Temple's inequality for Rydberg atoms with blockade on a wheel with eight spokes

The bonds ⟨ij⟩ are 1–2, 1–8, 1–9, 2–3, 2–9, 3–4, 3–9, 4–5, 4–9, 5–6, 5–9, 6–7, 6–9, 7–8, 7–9, 8–9. Each atom is 0 or 1 (excited, at energy δ), and bonded atoms are never both excited. Each allowed flip has amplitude −g. Enclose the lowest eigenvalue E₀ for
  (a) g = 3; δ = −2
  (b) g = 1; δ = 1 on site 9 and −1 elsewhere

Bounds on energies and overlaps are rounded outwards (lower ones down, upper ones up). Percentages come from the rounded numbers as printed.

(a) No off-diagonal element is positive, so by Perron–Frobenius some ground state is nonnegative and has every symmetry. Up to the site permutations (1 2 3 4 5 6 7 8) and (1 3)(4 8)(5 7), the amplitudes (with their weights) are ψ₁ on 000000000 (1), ψ₂ on 100000000 (8), ψ₃ on 000000001 (1), ψ₄ on 101000000 (8), ψ₅ on 100100000 (8), ψ₆ on 100010000 (4), ψ₇ on 101010000 (8), ψ₈ on 101001000 (8), ψ₉ on 101010100 (2). The weight w counts the configurations that share an amplitude. H is symmetric for the squared norm Σ wψ², and ⟨H⟩ = Σ wψ(Hψ)/Σ wψ². On the amplitudes, H acts as
  (Hψ)₁ = −24ψ₂ − 3ψ₃
  (Hψ)₂ = −3ψ₁ − 2ψ₂ − 6ψ₄ − 6ψ₅ − 3ψ₆
  (Hψ)₃ = −3ψ₁ − 2ψ₃
  (Hψ)₄ = −6ψ₂ − 4ψ₄ − 6ψ₇ − 3ψ₈
  (Hψ)₅ = −6ψ₂ − 4ψ₅ − 6ψ₈
  (Hψ)₆ = −6ψ₂ − 4ψ₆ − 6ψ₇
  (Hψ)₇ = −6ψ₄ − 3ψ₆ − 6ψ₇ − 3ψ₉
  (Hψ)₈ = −3ψ₄ − 6ψ₅ − 6ψ₈
  (Hψ)₉ = −12ψ₇ − 8ψ₉

Delete row and column 4. What is left maps (5, 3, 2, 3, 3, 2, 2, 3) to (−78, −48, −19, −42, −42, −30, −30, −48), so none of its levels is below the smallest entry-by-entry ratio of the second vector to the first (Barta). By interlacing, the second level of these equations is at least β = −16. Then ⟨(H − E₀)(H − β)⟩ ≥ 0 gives E₀ ≥ ⟨H⟩ − σ²/(β − ⟨H⟩), for a state of variance σ² with ⟨H⟩ < β (Temple), while E₀ ≤ ⟨H⟩.

ψ = (4, 3, 1, 3, 2, 2, 3, 2, 3) has Hψ = (−75, −54, −14, −54, −38, −44, −51, −33, −60), and
  ⟨ψ|ψ⟩ = 16 + 72 + 1 + 72 + 32 + 16 + 72 + 32 + 18 = 331
  ⟨ψ|Hψ⟩ = −300 − 1296 − 14 − 1296 − 608 − 352 − 1224 − 528 − 360 = −5978
  ⟨Hψ|Hψ⟩ = 5625 + 23328 + 196 + 23328 + 11552 + 7744 + 20808 + 8712 + 7200 = 108493
So ⟨H⟩ = −5978/331 ≤ −18.0604 and σ² = 108493/331 − (5978/331)² ≈ 1.5945. In terms of the three sums, Temple's bound is (β⟨ψ|Hψ⟩ − ⟨Hψ|Hψ⟩)/(β⟨ψ|ψ⟩ − ⟨ψ|Hψ⟩), so E₀ ≥ [−16·(−5978) − 108493]/[−16·331 + 5978] ≥ −18.8344.

ψ = (15, 11, 3, 10, 7, 9, 10, 6, 12) has Hψ = (−273, −196, −51, −184, −130, −162, −183, −108, −216), and
  ⟨ψ|ψ⟩ = 225 + 968 + 9 + 800 + 392 + 324 + 800 + 288 + 288 = 4094
  ⟨ψ|Hψ⟩ = −4095 − 17248 − 153 − 14720 − 7280 − 5832 − 14640 − 5184 − 5184 = −74336
  ⟨Hψ|Hψ⟩ = 74529 + 307328 + 2601 + 270848 + 135200 + 104976 + 267912 + 93312 + 93312 = 1350018
So ⟨H⟩ = −74336/4094 = −1616/89 ≤ −18.1573 and σ² = 1350018/4094 − (74336/4094)² ≈ 0.0676. Then E₀ ≥ [−16·(−74336) − 1350018]/[−16·4094 + 74336] ≥ −18.1887. This state's squared overlap with the ground state is at least (β − ⟨H⟩)/(β − E₀) (Eckart), and so by the lower bound at least 0.985.

Hence −18.1887 ≤ E₀ ≤ −18.1573, a gap of 0.31% of the trial energy's depth below the best unsymmetrized configuration (at −8). Numerically (uncertified) E₀ ≈ −18.1610, so the lower bound has 88% of the slack.

(b) Now
  (Hψ)₁ = −8ψ₂ − ψ₃
  (Hψ)₂ = −ψ₁ − ψ₂ − 2ψ₄ − 2ψ₅ − ψ₆
  (Hψ)₃ = −ψ₁ + ψ₃
  (Hψ)₄ = −2ψ₂ − 2ψ₄ − 2ψ₇ − ψ₈
  (Hψ)₅ = −2ψ₂ − 2ψ₅ − 2ψ₈
  (Hψ)₆ = −2ψ₂ − 2ψ₆ − 2ψ₇
  (Hψ)₇ = −2ψ₄ − ψ₆ − 3ψ₇ − ψ₉
  (Hψ)₈ = −ψ₄ − 2ψ₅ − 3ψ₈
  (Hψ)₉ = −4ψ₇ − 4ψ₉

Delete row and column 4. What is left maps (2, 1, 1, 1, 1, 1, 1, 2) to (−9, −6, −1, −6, −6, −6, −5, −12), so β = −6.

ψ = (2, 2, 0, 2, 1, 2, 3, 1, 4) has Hψ = (−16, −12, −2, −15, −8, −14, −19, −7, −28), and
  ⟨ψ|ψ⟩ = 4 + 32 + 32 + 8 + 16 + 72 + 8 + 32 = 204
  ⟨ψ|Hψ⟩ = −32 − 192 − 240 − 64 − 112 − 456 − 56 − 224 = −1376
  ⟨Hψ|Hψ⟩ = 256 + 1152 + 4 + 1800 + 512 + 784 + 2888 + 392 + 1568 = 9356
So ⟨H⟩ = −1376/204 = −344/51 ≤ −6.7450 and σ² = 9356/204 − (1376/204)² ≈ 0.3664. Then E₀ ≥ [−6·(−1376) − 9356]/[−6·204 + 1376] = −275/38 ≥ −7.2369.

ψ = (9, 7, 1, 8, 5, 7, 10, 5, 14) has Hψ = (−57, −49, −8, −55, −34, −48, −67, −33, −96), and
  ⟨ψ|ψ⟩ = 81 + 392 + 1 + 512 + 200 + 196 + 800 + 200 + 392 = 2774
  ⟨ψ|Hψ⟩ = −513 − 2744 − 8 − 3520 − 1360 − 1344 − 5360 − 1320 − 2688 = −18857
  ⟨Hψ|Hψ⟩ = 3249 + 19208 + 64 + 24200 + 9248 + 9216 + 35912 + 8712 + 18432 = 128241
So ⟨H⟩ = −18857/2774 ≤ −6.7977 and σ² = 128241/2774 − (18857/2774)² ≈ 0.0200. Then E₀ ≥ [−6·(−18857) − 128241]/[−6·2774 + 18857] ≥ −6.8229. This state's squared overlap with the ground state is at least 0.969.

Hence −6.8229 ≤ E₀ ≤ −6.7977, a gap of 0.90% of the trial energy's depth below the best unsymmetrized configuration (at −4). Numerically E₀ ≈ −6.8007, so the lower bound has 88% of the slack.